The hyperfine ground state of a trapped electron with 50 nuclei

A spin 1/2, S₁, has H = Σ A S₁·I (model values, MHz) with 6 × ²³Na (I = 3/2, A = 40), 8 × ¹⁹F (I = 1/2, A = 10), 12 × ²³Na (I = 3/2, A = 5) and 24 × ²³Na (I = 3/2, A = 2). Bound the lowest energy E₀.

Bounds are rounded outwards (lower ones down, upper ones up), term by term in the sums for δ. Errors come from the printed bounds.

E₀ is at least the sum of the minima of H's parts, and for spins a ≤ b a dot product lies between −a(b+1) and ab. Nucleus by nucleus, E₀ ≥ −6×40×(1/2)×(3/2 + 1) − 8×10×(1/2)×(1/2 + 1) − 12×5×(1/2)×(3/2 + 1) − 24×2×(1/2)×(3/2 + 1) = −495.

Call the groups' total spins S₂ to S₅. A star of bonds has no sign problem, so by Perron–Frobenius the ground state has each at its largest size, K = 6×3/2 = 9 for S₂, 8×1/2 = 4 for S₃, 12×3/2 = 18 for S₄ and 24×3/2 = 36 for S₅. Lieb–Mattis gives its total spin, S = |9 + 4 + 18 + 36 − 1/2| = 133/2. The collinear state gives E₀ ≤ −(1/2)×(40×9 + 10×4 + 5×18 + 2×36) = −281, and group by group E₀ ≥ −40×(1/2)×(9 + 1) − 10×(1/2)×(4 + 1) − 5×(1/2)×(18 + 1) − 2×(1/2)×(36 + 1) = −309.5.

Slice the couplings into nested layers, each with one coupling to a sum of spins S(…):
  30 S₁·S₂ ≥ −30×(1/2)×(9 + 1) = −150
  5 S₁·S(2,3) ≥ −5×(1/2)×(13 + 1) = −35
  3 S₁·S(2,3,4) ≥ −3×(1/2)×(31 + 1) = −48
  2 S₁·S(2,3,4,5) ≥ −2×(1/2)×(67 + 1) = −68
So E₀ ≥ −301.

For spin 1/2 and A > 0 the ground state has every group up and the central spin down, mixed with single flip-flops. Its energy is −ΣAK/2 − δ, where the secular equation reads δ = Σ A²K/(2ΣAK + 2δ − A). Here 2ΣAK = 1124 and A²K = 40²×9 = 14400, 10²×4 = 400, 5²×18 = 450, 2²×36 = 144. The right side falls with δ, so upper and lower bounds alternate, starting from half the largest A:
  δ ≤ 20 gives δ ≥ 14400/1124 + 400/1154 + 450/1159 + 144/1162 ≥ 12.81 + 0.34 + 0.38 + 0.12 = 13.65
  δ ≥ 13.65 gives δ ≤ 14400/1111.3 + 400/1141.3 + 450/1146.3 + 144/1149.3 ≤ 12.96 + 0.36 + 0.4 + 0.13 = 13.85
  δ ≤ 13.85 gives δ ≥ 14400/1111.7 + 400/1141.7 + 450/1146.7 + 144/1149.7 ≥ 12.953 + 0.35 + 0.392 + 0.125 = 13.82
  δ ≥ 13.82 gives δ ≤ 14400/1111.64 + 400/1141.64 + 450/1146.64 + 144/1149.64 ≤ 12.954 + 0.351 + 0.393 + 0.126 = 13.824
So E₀ ≥ −(1124/4 + 13.824) = −294.824, and E₀ ≤ −294.82.

From above, couple spins of sizes a and b to c (a ⊗ b → c), step by step. In a coupled state Sᵢ acts as gᵢS(X) (projection theorem), with g = 1 at first. Joining X to Y adds the energy G times the product S(X)·S(Y), where G = Σ A gᵢgⱼ over the bonds between them:
  Align S(2,3) to 13: g = 4/13 for spin 4 and 9/13 for spin 9.
  Align S(4,5) to 54: g = 1/3 for spin 18 and 2/3 for spin 36.
  S₁ with S(2,3), 1/2 ⊗ 13 → 25/2: product (168.75 − 0.75 − 182)/2 = −7, G = 40×(9/13) + 10×(4/13) = 400/13, energy −2800/13; g scales by (0.75 − 7)/168.75 = −1/27 and 28/27.
  S(1,2,3) with S(4,5), 25/2 ⊗ 54 → 133/2: product (4488.75 − 168.75 − 2970)/2 = 675, G = 5×(−1/27)×(1/3) + 2×(−1/27)×(2/3) = −1/9, energy −75.
So E₀ ≤ −2800/13 − 75 = −3775/13, with S = 133/2.

Diagonalizing 5 states certifies −294.8219 ≤ E₀ ≤ −294.8218 MHz. Measured from the upper end, and relative to the 13.8218 that it gains below the collinear state, the errors are 1448% for nuclei, 106% for groups, 45% for layers, 0.016% for δ's lower bound on E₀ and 32% for the coupled state. At total Sᶻ = 133/2, ⟨Sᶻ⟩ ≈ −0.476 for S₁, 8.977 for S₂, 3.999 for S₃, 17.999 for S₄ and 36.000 for S₅, which add up to it apart from rounding.